Density-matrix conditions for p-quinone methide in the Pariser–Parr–Pople model

The molecule is C₇H₆O, with the SMILES C=C1C=CC(=O)C=C1. Its eight heavy atoms, numbered in that order, have one π orbital each, and the eight bonds are 1–2–3–4–5–6, 7–8, 2–8 and 5–7. The Hamiltonian is H = −t Σ hᵢⱼ + Σ εᵢnᵢ + U Σ nᵢ↑nᵢ↓ + Σ Vᵢⱼ(nᵢ − 1)(nⱼ − 1), where hᵢⱼ = Σσ (c†ᵢσ cⱼσ + h.c.) hops along a bond. Here t = 2.4 eV and U = 11.26 eV. The site energy εᵢ is −4 eV on oxygen 6, and 0 elsewhere. The geometry is idealized as flat, with bonds of 1.4 Å, regular rings and radial bonds from the rings. The last sum has each pair of atoms once. At r Å apart, Vᵢⱼ is Ohno's form U/√(1 + (Ur/14.4)²) rounded to 0.01 eV, which at the shortest distances gives 7.59 eV at 1.40 Å, 5.25 eV at 2.425 Å and 4.68 eV at 2.80 Å.

We bound E₀, the lowest energy of this finite lattice model with eight π electrons and any spin, by minimizing ⟨H⟩ under conditions that every two-electron density matrix obeys. The dual solutions are verified in interval arithmetic.

Bounds are rounded outwards (lower ones down, upper ones up). Gaps, gains and their percentages come from the printed numbers.

The Hückel levels are −5.852, −4.505, −2.400, −2.242, 0.192, 2.400, 3.280 and 5.126 eV, so eight free electrons close a shell below a gap of 2.434 eV. The best determinant found, which breaks spin symmetry with |n↑ − n↓| up to 0.58, gives E₀ ≤ −20.533 eV and a Lanczos vector of spin 0 over 4900 determinants gives E₀ ≤ −21.700 eV, a correlation energy of 1.167 eV.

Averaged over spin rotations and the symmetry (3↔8, 4↔7), the one- and two-electron density matrices have 616 distinct entries, which fix ⟨H⟩ and are tied by ⟨Σnᵢ⟩ = 8 and ⟨c†c(Σnᵢ − 8)⟩ = 0. Condition D asks for ⟨A†A⟩ ≥ 0 for every combination A of products cc, which gives blocks of 36 singlet and 28 triplet pairs. Alone, it lets all 28 electron pairs take the ground state of two electrons with the one-body terms divided by 7, after the products of charges are expanded. That energy is at least −8.2176 eV for a singlet and −8.2158 eV for a triplet, so E₀ ≥ 151.01 + 28×(−8.2176) = −79.0828 eV. This puts 4.14 electrons in one orbital.

Q does the same for c†c†, and G for c†c less a constant, with 64 charge and 64 spin operators. T1 and T2 ask for ⟨A†A + AA†⟩ ≥ 0 with A made of ccc or of c†cc, in which three-electron terms cancel; T2 has 512 spin-½ and 224 spin-3/2 operators. Symmetry splits the blocks further.

conditions | largest block | seconds | E₀ ≥ | gap/correlation energy
DQ | 24 | 0.3 | −43.571 | 1874%
DG | 40 | 1.1 | −22.008 | 26%
DQG | 40 | 1.2 | −21.924 | 19%
DQG + T1 | 94 | 4.7 | −21.780 | 6.9%
DQG + T2 terms within a bond | 40 | 1.3 | −21.924 | 19%
DQG + T2 terms on any two atoms | 108 | 2.2 | −21.887 | 16%
DQG + T1 + T2 | 288 | 36 | −21.744 | 3.8%

The optima found violate the missing conditions by these lowest eigenvalues, for A with a unit vector of coefficients over distinct products of spin orbitals.

optimum | Q (singlet, triplet) | G (charge, spin) | T1 (spin ½, 3/2) | T2 (spin ½, 3/2)
D | −3.0, −3.0 | −12, −12 | −3.0, −3.0 | −12, −12
DQ | imposed | −3.0, −2.0 | −0.50, −0.50 | −3.0, −2.0
DG | −0.047, −0.0046 | imposed | −0.044, −0.011 | −0.058, −0.024
DQG | imposed | imposed | −0.014, −0.0053 | −0.018, −0.010
DQG + T1 | imposed | imposed | imposed | −0.0032, −0.0017

A most violated T2 operator at the DQG optimum has 0.4%, 52.8% and 46.8% of its weight on one, two and three atoms. Of the 0.180 eV that T1 and T2 gain together, T1 alone brings 80% and T2 within bonds 0%. Taking one block out of DQG lowers its unrounded bound (in eV) by 15.203 for G's charge block, 0.256 for G's spin block, 0.079 for Q's singlets, 0.034 for D's singlets and 0.005 for D's triplets, and by under 0.001 for Q's triplets. Some of the uncertified optimal moments compare with the symmetry-averaged trial state's as follows.

moment | DQ | DQG | all five | trial state
⟨n₁⟩ | 1.000 | 0.921 | 0.924 | 0.923
⟨n₂⟩ | 1.000 | 0.999 | 1.002 | 1.003
⟨n₃⟩ | 1.000 | 0.976 | 0.974 | 0.974
⟨n₄⟩ | 1.000 | 0.979 | 0.982 | 0.982
⟨n₅⟩ | 1.000 | 0.768 | 0.752 | 0.747
⟨n₁↑n₁↓⟩ | 0.000 | 0.094 | 0.101 | 0.103
⟨n₂↑n₂↓⟩ | 0.000 | 0.190 | 0.202 | 0.204
⟨n₃↑n₃↓⟩ | 0.000 | 0.165 | 0.172 | 0.174
⟨n₄↑n₄↓⟩ | 0.000 | 0.166 | 0.175 | 0.177
⟨n₅↑n₅↓⟩ | 0.000 | 0.111 | 0.114 | 0.114
⟨h₁₂⟩ | 0.000 | 1.425 | 1.459 | 1.472
⟨h₂₃⟩ | 0.000 | 0.841 | 0.820 | 0.812
⟨h₃₄⟩ | 0.000 | 1.547 | 1.578 | 1.590
⟨h₄₅⟩ | 0.000 | 0.817 | 0.798 | 0.791
⟨h₅₆⟩ | 0.000 | 1.397 | 1.420 | 1.431
⟨S₁·S₂⟩ | 0.000 | −0.336 | −0.333 | −0.334
⟨S₂·S₃⟩ | 0.000 | −0.120 | −0.102 | −0.097
⟨S₃·S₄⟩ | 0.000 | −0.362 | −0.360 | −0.361
⟨S₄·S₅⟩ | 0.000 | −0.102 | −0.085 | −0.081
natural occupation 3 | 1.000 | 1.926 | 1.933 | 1.938
natural occupation 4 | 1.000 | 1.771 | 1.793 | 1.803
natural occupation 5 | 1.000 | 0.236 | 0.214 | 0.203
natural occupation 6 | 1.000 | 0.070 | 0.063 | 0.059

As the electron number N varies, the first three rungs give these lower bounds.

N | best determinant | trial spin | E₀ ≤ | DQ | DG | DQG | last gap/correlation energy
6 | −16.401 | 0 | −17.399 | −26.157 | −17.834 | −17.677 | 28%
7 | −21.511 | 1/2 | −22.403 | −37.322 | −22.926 | −22.816 | 46%
8 | −20.533 | 0 | −21.700 | −43.571 | −22.008 | −21.924 | 19%
9 | −13.023 | 1/2 | −13.789 | −26.958 | −14.369 | −14.117 | 43%
10 | 0.810 | 0 | 0.001 | −6.785 | −0.426 | −0.162 | 20%